The order of the low levels of Li₂H₂⁶⁺ (line, R = 2 bohr)

Two electrons move in the continuum around fixed nuclei: Li(1), H(1), Li(2) and H(2) lie on a line in that order, with spacing R, where R = 2. In atomic units Ĥ = h₁ + h₂ + 1/r₁₂, with h = −∇²/2 − 3/r_Li(1) − 1/r_H(1) − 3/r_Li(2) − 1/r_H(2). Energies omit the nuclear repulsion, 3·3/2 + 1/4 + 9/4 + 3/6 = 7.5. The point group is C∞v, of whose rotations about the z axis only multiples of 45° are used to sort the states. Levels are numbered 1¹Σ⁺, 2¹Σ⁺, … in each sector. How much of their order can be proved?

Bounds are rounded outwards (lower ones down, upper ones up). Gaps come from the printed numbers.

The states of h below −1.77 are counted by the eigenvalues above 1 of its Birman–Schwinger kernel. Expanding that in 2600 Sturmians, with a bound on the rest, shows that eigenvalue number 17 is at most 0.993, so there are only 16: 8×σ + 3×π + δ. Gaussian orbitals |i⟩ approximate those, and 3×π + 6×σ more allow for correlation. Bounds on their residuals prove h ≥ Σ eᵢ|i⟩⟨i| − 1.77(1 − P), where P projects on all 28. These are the main ones used below, with their radius about the centre of charge, their mean inverse distance from each kind of centre (which shows where they sit) and their e:

orbital | √⟨r²⟩ | ⟨1/r_Li(1)⟩ | ⟨1/r_H(1)⟩ | ⟨1/r_Li(2)⟩ | ⟨1/r_H(2)⟩ | e
1σ | 1.60 | 0.25 | 0.50 | 3.00 | 0.50 | −6.260
2σ | 2.54 | 2.99 | 0.51 | 0.25 | 0.17 | −5.929
3σ | 1.30 | 0.52 | 1.29 | 0.57 | 0.27 | −3.561

Without repulsion a configuration has its bare energy, the sum of its e. A state with an electron outside P is only known to lie above −6.260 − 1.77 = −8.030, a ceiling on every bound from these orbitals. Bazley's projection restores part of the repulsion: by Cauchy–Schwarz, 1/r₁₂ is at least the operator that is (Q r₁₂ Q)⁻¹ on a set Q of configurations and 0 elsewhere, so that replacement lowers every level. Here Q holds all 784 products, and the true Ĥ in the same space gives upper bounds (39 s). Each gap is relative to the level's distance below the one-electron ion at −6.252.

level | leading configuration (uncertified) | its bare energy | lower | upper | gap
1¹Σ⁺ | 1σ 2σ over 99% | −6.260 − 5.929 = −12.189 | −11.937 | −11.922 | 0.26%
1³Σ⁺ | 1σ 2σ over 99% | −6.260 − 5.929 = −12.189 | −11.937 | −11.922 | 0.26%
2¹Σ⁺ | (1σ)² 96% | −6.260 − 6.260 = −12.520 | −10.964 | −10.775 | 4.2%
3¹Σ⁺ | (2σ)² 96% | −5.929 − 5.929 = −11.858 | −10.307 | −10.126 | 4.7%
2³Σ⁺ | 1σ 3σ 97% | −6.260 − 3.561 = −9.821 | −9.334 | −9.317 | 0.55%
4¹Σ⁺ | 1σ 3σ 94% | −6.260 − 3.561 = −9.821 | −9.310 | −9.285 | 0.82%
3³Σ⁺ | 2σ 3σ 96% | −5.929 − 3.561 = −9.490 | −9.040 | −9.027 | 0.47%
5¹Σ⁺ | 2σ 3σ 93% | −5.929 − 3.561 = −9.490 | −9.018 | −8.997 | 0.77%

The same calculation puts every other level at −8.598 or above, so exactly 5·1 + 3·3 = 14 states lie lower, counting each level's spin and spatial degeneracy. The proved order is {1¹Σ⁺, 1³Σ⁺} < 2¹Σ⁺ < 3¹Σ⁺ < 2³Σ⁺ < 4¹Σ⁺ < 3³Σ⁺ < 5¹Σ⁺, with overlapping enclosures in braces. Repulsion puts 1³Σ⁺ below 2¹Σ⁺, although 1σ 2σ starts 0.331 above (1σ)².

Separate Temple–Lehmann bounds with correlated Gaussians narrow 1¹Σ⁺ to [−11.9232613, −11.9232403], 1³Σ⁺ to [−11.92324271, −11.92323563], 2¹Σ⁺ to [−10.78993, −10.78981] and 3¹Σ⁺ to [−10.14178, −10.14161].

Where one configuration makes up at least half of both a triplet and a singlet of the same symmetry, the best of these enclosures test Hund's rule. The means are those of the pure configuration in each spin:

configuration | levels | ⟨r₁₂⟩ | ⟨1/r₁₂⟩ | singlet − triplet | lower level
1σ 2σ | 1³Σ⁺, 1¹Σ⁺ | 4.02, 4.02 | 0.253, 0.253 | [−0.00002567, 0.00000241] | undecided
1σ 3σ | 2³Σ⁺, 4¹Σ⁺ | 2.20, 2.16 | 0.524, 0.577 | [0.007, 0.049] | triplet
2σ 3σ | 3³Σ⁺, 5¹Σ⁺ | 2.37, 2.34 | 0.483, 0.525 | [0.009, 0.043] | triplet